Three Coulomb attractions of strengths 4, 3 and 4 between masses 1, 1 and 4

In the 3D continuum (ħ = 1), three particles with masses 1, 1 and 4 have
H = p₁²/2 + p₂²/2 + p₃²/8 − 4/r₁₂ − 3/r₁₃ − 4/r₂₃.
E is the bottom of the spectrum at zero total momentum, with no exchange symmetry imposed.

Final and intermediate bounds are rounded outwards (lower ones down, upper ones up), with their coefficients rounded in the safe direction and the minima after the result to the nearest. Gaps come from the printed bounds.

1. Pairs. If the momentum k is conjugate to a separation r, then ak² − g/r is a hydrogen atom, so at least −g²/(4a). A sum of such terms is at least the sum of their minima. If each particle splits its kinetic energy equally among its pairs, they get a = 1/2, 5/16, 5/16, and E ≥ −(16/(1/2) + 9/(5/16) + 16/(5/16))/4 = −28.

2. Pairs at zero total momentum. Each of these momenta is conjugate to its pair's separation, and is squared using p₁ + p₂ + p₃ = 0:
k₁₂ = 0.56p₁ − 0.44p₂, k₁₂² = 0.56p₁² + 0.44p₂² − 0.2464p₃²
k₁₃ = 3p₁/4 − p₃/4, k₁₃² = 3p₁²/4 − 3p₂²/16 + p₃²/4
k₂₃ = 2p₂/3 − p₃/3, k₂₃² = −2p₁²/9 + 2p₂²/3 + p₃²/3
The kinetic energy is at least 0.56k₁₂² + 0.394k₁₃² + 0.491k₂₃², term by term:
p₁²: 0.56·0.56 + (3/4)·0.394 − (2/9)·0.491 ≤ 1/2
p₂²: 0.44·0.56 − (3/16)·0.394 + (2/3)·0.491 ≤ 1/2
p₃²: −0.2464·0.56 + (1/4)·0.394 + (1/3)·0.491 ≤ 1/8
So E ≥ −(16/0.56 + 9/0.394 + 16/0.491)/4 ≥ −21.01.

3. Local energy. The positive ψ = exp(−2r₁₂ − 2.4r₁₃ − 3.2r₂₃) cancels every 1/r, and by Barta's inequality E is at least the least value of
Hψ/ψ = −4 − 3.6 − 6.4 − 4.8·cos θ₁ − 6.4·cos θ₂ − 1.92·cos θ₃,
where θᵢ is the triangle's angle at i. With unit vectors eᵢ along the opposite sides, taken round the triangle, Σ wᵢ cos θᵢ = w₁w₂w₃(Σ 1/wᵢ² − |Σ eᵢ/wᵢ|²)/2. Here that vector's length is at least 25/48 − 5/32 − 5/24 ≥ 0, so the cosine terms are largest on a line with particle 3 in the middle, where they give 6.4 + 4.8 − 1.92 = 9.28. So E ≥ −23.28.

4. A trial state. Any state's mean energy bounds E from above. Put r₁₂ = x + y, r₁₃ = x + z, r₂₃ = y + z, with volume r₁₂r₁₃r₂₃ dx dy dz. For the weight exp(−αx − βy − γz), let Π = αβγ. In units of 1/Π³, the overlap (the integral of 1) is 2(α + β + γ)(αβ + αγ + βγ) − 4Π, and the integral of 1/r₁₂ is 2α²β² + (α + β + γ)Π. By parts, ψ = e^(−F) has ⟨p²⟩ = ⟨∇²F⟩/2. Take ψ = exp(−3r₁₂/2 − 5r₁₃/2 − 3r₂₃).
ψ² has (α, β, γ) = (8, 9, 11), Π = 792 and overlap 2·28·259 − 4·792 = 11336. 1/r₁₂ gives 2·72² + 22176 = 32544, 1/r₁₃ gives 2·88² + 22176 = 37664 and 1/r₂₃ gives 2·99² + 22176 = 41778.
Then p₁² gives (3/2)·32544 + (5/2)·37664 = 142976, p₂² gives (3/2)·32544 + 3·41778 = 174150 and p₃² gives (5/2)·37664 + 3·41778 = 219494. The kinetic energy is (1/2)·142976 + (1/2)·174150 + (1/8)·219494 = 743999/4 and the net attraction is 4·32544 + 3·37664 + 4·41778 = 410280.
Multiplying the exponents by λ gives ⟨H⟩ ≤ 16.408λ² − 36.192λ. At λ ≈ 1.103, E ≤ −36.192²/(4·16.408) ≤ −19.95.

Result: −21.01 ≤ E ≤ −19.95. Relative to the trial state's total binding, 19.95, the gaps are 40.4% (equal shares), 5.3% (tuned shares) and 16.7% (local energy). A large basis gives −20.00 (uncertified), 1.01 above the lower bound and 0.05 below the upper.

Since ⟨k²⟩ ≥ ⟨1/r⟩², step 2 also shows that the true ground state has Σ a(⟨1/r⟩ − g/(2a))² ≤ 21.01 − 19.95 = 1.06. Hence
⟨1/r₁₂⟩ lies within √(1.06/0.56) of 4/(2·0.56), so between 2.19 and 4.95; the trial state has 3.17.
⟨1/r₁₃⟩ lies within √(1.06/0.394) of 3/(2·0.394), so between 2.16 and 5.45; the trial state has 3.66.
⟨1/r₂₃⟩ lies within √(1.06/0.491) of 4/(2·0.491), so between 2.60 and 5.55; the trial state has 4.07.

Second case. Three particles with masses 1, 1 and 4 have
H = p₁²/2 + p₂²/2 + p₃²/8 − 4/r₁₂ − 3/r₁₃ − 6/r₂₃.

1. Pairs. If each particle splits its kinetic energy equally among its pairs, they get a = 1/2, 5/16, 5/16, and E ≥ −(16/(1/2) + 9/(5/16) + 36/(5/16))/4 = −44.

2. Pairs at zero total momentum.
k₁₂ = 2p₁/3 − p₂/3, k₁₂² = 2p₁²/3 + p₂²/3 − 2p₃²/9
k₁₃ = 0.8p₁ − p₃/5, k₁₃² = 0.8p₁² − 0.16p₂² + p₃²/5
k₂₃ = 0.7p₂ − 0.3p₃, k₂₃² = −0.21p₁² + 0.7p₂² + 0.3p₃²
The kinetic energy is at least 0.503k₁₂² + 0.351k₁₃² + 0.554k₂₃², term by term:
p₁²: (2/3)·0.503 + 0.8·0.351 − 0.21·0.554 ≤ 1/2
p₂²: (1/3)·0.503 − 0.16·0.351 + 0.7·0.554 ≤ 1/2
p₃²: −(2/9)·0.503 + 0.2·0.351 + 0.3·0.554 ≤ 1/8
So E ≥ −(16/0.503 + 9/0.351 + 36/0.554)/4 ≥ −30.61.

3. Local energy. The positive ψ = exp(−2r₁₂ − 2.4r₁₃ − 4.8r₂₃) cancels every 1/r, and by Barta's inequality E is at least the least value of
Hψ/ψ = −4 − 3.6 − 14.4 − 4.8·cos θ₁ − 9.6·cos θ₂ − 2.88·cos θ₃,
where θᵢ is the triangle's angle at i. With unit vectors eᵢ along the opposite sides, taken round the triangle, Σ wᵢ cos θᵢ = w₁w₂w₃(Σ 1/wᵢ² − |Σ eᵢ/wᵢ|²)/2. Here that vector's length is at least 25/72 − 5/48 − 5/24 ≥ 0, so the cosine terms are largest on a line with particle 3 in the middle, where they give 9.6 + 4.8 − 2.88 = 11.52. So E ≥ −33.52.

4. A trial state. Take ψ = exp(−r₁₂/2 − r₁₃ − 3r₂₃/2).
ψ² has (α, β, γ) = (3, 4, 5), Π = 60 and overlap 2·12·47 − 4·60 = 888. 1/r₁₂ gives 2·12² + 720 = 1008, 1/r₁₃ gives 2·15² + 720 = 1170 and 1/r₂₃ gives 2·20² + 720 = 1520.
Then p₁² gives (1/2)·1008 + 1170 = 1674, p₂² gives (1/2)·1008 + (3/2)·1520 = 2784 and p₃² gives 1170 + (3/2)·1520 = 3450. The kinetic energy is (1/2)·1674 + (1/2)·2784 + (1/8)·3450 = 10641/4 and the net attraction is 4·1008 + 3·1170 + 6·1520 = 16662.
Multiplying the exponents by λ gives ⟨H⟩ ≤ 2.9958λ² − 18.763λ. At λ ≈ 3.132, E ≤ −18.763²/(4·2.9958) ≤ −29.37.

Result: −30.61 ≤ E ≤ −29.37. Relative to the trial state's total binding, 29.37, the gaps are 49.8% (equal shares), 4.2% (tuned shares) and 14.1% (local energy). A large basis gives −29.45 (uncertified).

In the trial state at λ = 3.132, ⟨p₁²⟩ ≈ 18.492, ⟨p₂²⟩ ≈ 30.754 and ⟨p₃²⟩ ≈ 38.111. The pair terms of step 2 then average:
12: 0.503·14.110 − 4·3.5552 ≈ −7.12, against the minimum −7.95
13: 0.351·17.495 − 3·4.1266 ≈ −6.24, against the minimum −6.41
23: 0.554·29.078 − 6·5.3611 ≈ −16.06, against the minimum −16.25

Third case. Three particles with masses 1, 1 and 4 have
H = p₁²/2 + p₂²/2 + p₃²/8 − 6/r₁₂ − 1/r₁₃ − 1/r₂₃.

1. Pairs. If each particle splits its kinetic energy equally among its pairs, they get a = 1/2, 5/16, 5/16, and E ≥ −(36/(1/2) + 2/(5/16))/4 = −19.6.

2. Pairs at zero total momentum.
k₁₂ = p₁/2 − p₂/2, k₁₂² = p₁²/2 + p₂²/2 − p₃²/4
k₁₃ = p₁/4 − 3p₃/4, k₁₃² = p₁²/4 − 3p₂²/16 + 3p₃²/4
k₂₃ = p₂/4 − 3p₃/4, k₂₃² = −3p₁²/16 + p₂²/4 + 3p₃²/4
The kinetic energy is at least 95k₁₂²/98 + 12k₁₃²/49 + 12k₂₃²/49, term by term:
p₁²: (1/2)(95/98) + (1/4)(12/49) − (3/16)(12/49) = 1/2
p₂²: (1/2)(95/98) − (3/16)(12/49) + (1/4)(12/49) = 1/2
p₃²: −(1/4)(95/98) + (3/4)(12/49) + (3/4)(12/49) = 1/8
So E ≥ −(36/(95/98) + 2/(12/49))/4 ≥ −11.326.

3. Local energy. The positive ψ = exp(−3r₁₂ − 0.8r₁₃ − 0.8r₂₃) cancels every 1/r, and by Barta's inequality E is at least the least value of
Hψ/ψ = −9 − 0.4 − 0.4 − 2.4·cos θ₁ − 2.4·cos θ₂ − 0.16·cos θ₃,
where θᵢ is the triangle's angle at i. With unit vectors eᵢ along the opposite sides, taken round the triangle, Σ wᵢ cos θᵢ = w₁w₂w₃(Σ 1/wᵢ² − |Σ eᵢ/wᵢ|²)/2. Here that vector's length is at least 25/4 − 5/12 − 5/12 ≥ 0, so the cosine terms are largest on a line with particle 3 in the middle, where they give 2.4 + 2.4 − 0.16 = 4.64. So E ≥ −14.44.

4. A trial state. Take ψ = exp(−5r₁₂/2 − r₁₃ − r₂₃).
ψ² has (α, β, γ) = (7, 7, 4), Π = 196 and overlap 2·18·105 − 4·196 = 2996. 1/r₁₂ gives 2·49² + 3528 = 8330, 1/r₁₃ gives 2·28² + 3528 = 5096 and 1/r₂₃ gives 2·28² + 3528 = 5096.
Then p₁² gives (5/2)·8330 + 5096 = 25921, p₂² gives (5/2)·8330 + 5096 = 25921 and p₃² gives 5096 + 5096 = 10192. The kinetic energy is (1/2)·25921 + (1/2)·25921 + (1/8)·10192 = 27195 and the net attraction is 6·8330 + 5096 + 5096 = 60172.
Multiplying the exponents by λ gives ⟨H⟩ ≤ 9.07711λ² − 20.0841λ. At λ ≈ 1.106, E ≤ −20.0841²/(4·9.07711) ≤ −11.109.

Result: −11.326 ≤ E ≤ −11.109. Relative to the trial state's total binding, 11.109, the gaps are 76.4% (equal shares), 2.0% (tuned shares) and 30.0% (local energy). A large basis gives −11.146 (uncertified).

In the trial state at λ = 1.106, ⟨p₁²⟩ ≈ 10.5833, ⟨p₂²⟩ ≈ 10.5833 and ⟨p₃²⟩ ≈ 4.16129. The pair terms of step 2 then average:
12: (95/98)·9.54298 − 6·3.07509 ≈ −9.200, against the minimum −9.284
13: (12/49)·3.78242 − 1.88123 ≈ −0.955, against the minimum −1.021
23: (12/49)·3.78242 − 1.88123 ≈ −0.955, against the minimum −1.021